7 repelling beads joined by 11 springs

Classical beads a to g move in three dimensions. Each of the springs ab, ad, ae, bc, bd, cd, cg, de, df, ef, fg has the energy r²/2, and each of the 21 pairs of beads adds 1/r, r being their distance. Springs can cross. Enclose the lowest energy E₀.

Bounds are rounded outwards (lower ones down, upper ones up), the best c down, and energies in other dimensions up. Gaps come from the printed bounds.

For any w > 0, 1/r ≥ m(w) − wr²/2 with m = (3/2)w^(1/3), and equality at w = 1/r³. Giving each pair a weight w leaves Σ m(w) plus a quadratic form in the positions, with the matrix Ω = L − L(w), where L is the springs' graph Laplacian and L(w) that of the weights. So Ω ⪰ 0 proves E₀ ≥ Σ m(w).

Equal weights. The degrees are 3, 3, 3, 5, 3, 3, 2, and det(λ − L) = λ(λ − 2)(λ − 4)(λ⁴ − 16λ³ + 90λ² − 206λ + 154). Its lowest nonzero root, 1.455, must cover the eigenvalue 7w of L(w), so w = 0.2078 (rounded down) and E₀ ≥ 18.65.

Paths. There are 11, 9, 1 pairs at graph distances D = 1, 2, 3. Try w = c/D³. By Cauchy–Schwarz a pair's r² is at most D times the sum of r² along a shortest path, so it loads each spring there by c/D², shared equally among such paths. The loads, divided by c, are
cd df: 1 + (5/2)/4 + (1/4)/9 = 1.6528
cg fg: 1 + 2/4 + (1/2)/9 = 1.5556
bc ef: 1 + (3/2)/4 + (1/4)/9 = 1.4028
bd de: 1 + (3/2)/4 = 1.375
ad: 1 + 1/4 + (1/2)/9 = 1.3056
ab ae: 1 + 1/4 + (1/4)/9 = 1.2778
Loads up to 1 keep Ω ⪰ 0, so c ≈ 0.6050. The unrounded c gives m ≈ 1.2687, 0.6343, 0.4229 and E₀ ≥ 20.08. Testing Ω directly allows c = 0.7177, for 21.26.

Free weights. E is convex in the Gram matrix of the beads, so its minimum in 6 dimensions is easy to find, and its unrounded distances give the best w, here rounded down.
pairs | D | r | w | m
ab ae | 1 | 1.165 | 0.633 | 1.28793
ad | 1 | 1.038 | 0.895 | 1.44555
bc ef | 1 | 1.189 | 0.595 | 1.26162
bd de | 1 | 1.045 | 0.877 | 1.43579
cd df | 1 | 1.155 | 0.648 | 1.29802
cg fg | 1 | 1.230 | 0.537 | 1.21922
ac af | 2 | 2.013 | 0.122 | 0.74395
be | 2 | 1.937 | 0.137 | 0.77327
bf ce | 2 | 2.163 | 0.0988 | 0.69344
bg eg | 2 | 2.293 | 0.0829 | 0.65405
cf | 2 | 1.684 | 0.209 | 0.89017
dg | 2 | 1.688 | 0.208 | 0.88875
ag | 3 | 2.725 | 0.0494 | 0.55039
Ω has the diagonal 0.546, 0.576, 0.79, 0.847, 0.576, 0.79, 0.503, and exact elimination finds only the positive pivots 0.546, 0.329, 0.446, 0.111, 0.01, 0.004. So E₀ ≥ 21.7361. Weights of 14 digits (<0.01 s) give 21.741890, and with the best of 150 descents in 3D,
21.741890 ≤ E₀ ≤ 21.741891.

Relative to the upper bound, the gap is 14% with equal weights, 7.6% with paths, 2.2% with the best c and under 0.0001% with free weights. The relaxed optimum spans 2 dimensions (numerically), with Σx² = 5.18, 3.30 along its principal axes. In a ground state the form ½ Σ Ω_ij x_i·x_j of the 14-digit weights can't exceed their gap, 1×10⁻⁶. Past its lowest 3, the eigenvalues of that Ω exceed 0.60, so the squared distances from a plane sum to at most 4×10⁻⁶. In 1D the best found is 26.676.